Three electrons on a ring with two barriers

Three electrons (ħ = m = 1) move in the continuum on a ring of circumference 16, with −8 ≤ x ≤ 8, in the potential v(x) = χ[−4.5, −3.5] + 0.2χ[3.5, 4.5], where χ is 1 on its interval and 0 elsewhere. They have the softened Coulomb repulsion w(r) = 1/√(r² + 0.0625) along the chord r = (16/π)|sin(πΔx/16)|. E is the lowest doublet without flux. What does a flux Φ of half a quantum do?

Bounds, including those on w and one-electron levels, are rounded outwards (lower ones down, upper ones up). Gaps come from the printed numbers.

The lowest one-electron levels are:
Φ | orbital | free wavenumber | energy to first order in v | certified at least
0 | 1 | 0 | 0 + 0.075 | 0.033
0 | 2, 3 | ±(1/8)π | 0.077 + 0.075 ± 0.073 | 0.078, 0.170
0 | 4, 5 | ±(1/4)π | 0.308 + 0.075 ± 0.068 | 0.314, 0.435
½ | 1, 2 | ±(1/16)π | 0.019 + 0.075 ± 0.050 | 0.039, 0.066
½ | 3, 4 | ±(3/16)π | 0.173 + 0.075 ± 0.047 | 0.200, 0.264
Dropping w gives E ≥ 2 × 0.033 + 0.078 = 0.144, and w ≥ w(16/π) ≥ 0.196 for each of three pairs raises that to 0.732.

A preliminary trial state gives E ≤ 1.1. Bazley's inequality w ≥ P[P(w + c)⁻¹P]⁻¹P − c holds for any projection P and shift c > 0. If P keeps the orbital products with energy under the cutoff 1.1 + 3c, all others stay at or above 1.1, and a finite matrix gives the bound. Projected singly, the pairs in the orbitals (1,1,2), even or odd under exchange, would trade means for harmonic means:
pair | number | ⟨w⟩ | 1/⟨1/(w + 0.2)⟩ − 0.2
(1,1) even | 1 | 0.610 | 0.364
(1,2) odd | 1.5 | 0.593 − 0.356 ≈ 0.237 | 0.228
(1,2) even | 0.5 | 0.593 + 0.356 ≈ 0.949 | 0.569
First order is about 0.144 + 0.610 + 1.5 × 0.237 + 0.5 × 0.949 ≈ 1.584. The cutoff 1.7 keeps 117 doublets and gives 1.087. The best trial state's main configurations in the first eight orbitals have these uncertified weights.
orbitals | energy | in that matrix's lowest state | in the best trial state
(1,1,2) | 2 × 0.033 + 0.078 = 0.144 | 0.5406 | 0.5231
(2,3,3) | 0.078 + 2 × 0.170 = 0.418 | 0.1530 | 0.1564
(1,3,4) | 0.033 + 0.170 + 0.314 = 0.517 | 0.0691 | 0.0726
(1,2,3) | 0.033 + 0.078 + 0.170 = 0.281 | 0.0697 | 0.0698
(1,2,5) | 0.033 + 0.078 + 0.435 = 0.546 | 0.0656 | 0.0689
(1,1,4) | 2 × 0.033 + 0.314 = 0.380 | 0.0474 | 0.0483
(2,4,4) | 0.078 + 2 × 0.314 = 0.706 | 0.0135 | 0.0149
all others | – | 0.0411 | 0.0460

Rayleigh–Ritz gives upper bounds, and gaps are relative to w's effect, 0.946.
c | cutoff | states | lower | upper | gap | time
0.2 | 1.7 | 117 | 1.0879 | 1.0918 | 0.41% | 70 ms
0.7 | 3.2 | 331 | 1.0893 | 1.0909 | 0.17% | 0.19 s
2 | 7.1 | 1181 | 1.09005 | 1.09047 | 0.044% | 1.4 s
So 1.09005 ≤ E ≤ 1.09047. The trial state has ⟨Σw⟩ ≈ 0.789 and largest natural occupations 1.395, 0.949, 0.509, 0.096.

The same method encloses the other states.
state | bound without w | main orbitals and weight | lower | upper | minus E
lowest quartet at Φ = 0 | 0.281 | (1,2,3), 95% | 1.08292 | 1.08303 | [−0.00755, −0.00702]
lowest doublet at Φ = ½ | 0.144 | (1,1,2), 50% | 1.08072 | 1.08112 | [−0.00975, −0.00893]
lowest quartet at Φ = ½ | 0.305 | (1,2,3), 94% | 1.10416 | 1.10428 | [0.01369, 0.01423]
The flux lowers the ground state by between 0.00180 and 0.00231. The ground state is a quartet at Φ = 0 and a doublet at Φ = ½.

Other repulsions give:
w | ground state at Φ = 0 | at Φ = ½ | shift
0.1/√(r² + 0.0625) | doublet [0.27914, 0.27988] | doublet [0.27667, 0.27739] | [−0.00321, −0.00175]
0.25/√(r² + 0.0625) | doublet [0.4459, 0.4475] | doublet [0.4415, 0.4431] | [−0.0060, −0.0028]
0.5/√(r² + 0.0625) | doublet [0.6784, 0.6811] | doublet [0.6712, 0.6736] | [−0.0099, −0.0048]
1.5/√(r² + 0.0625) | quartet [1.46645, 1.46665] | doublet [1.46805, 1.46846] | [0.00140, 0.00201]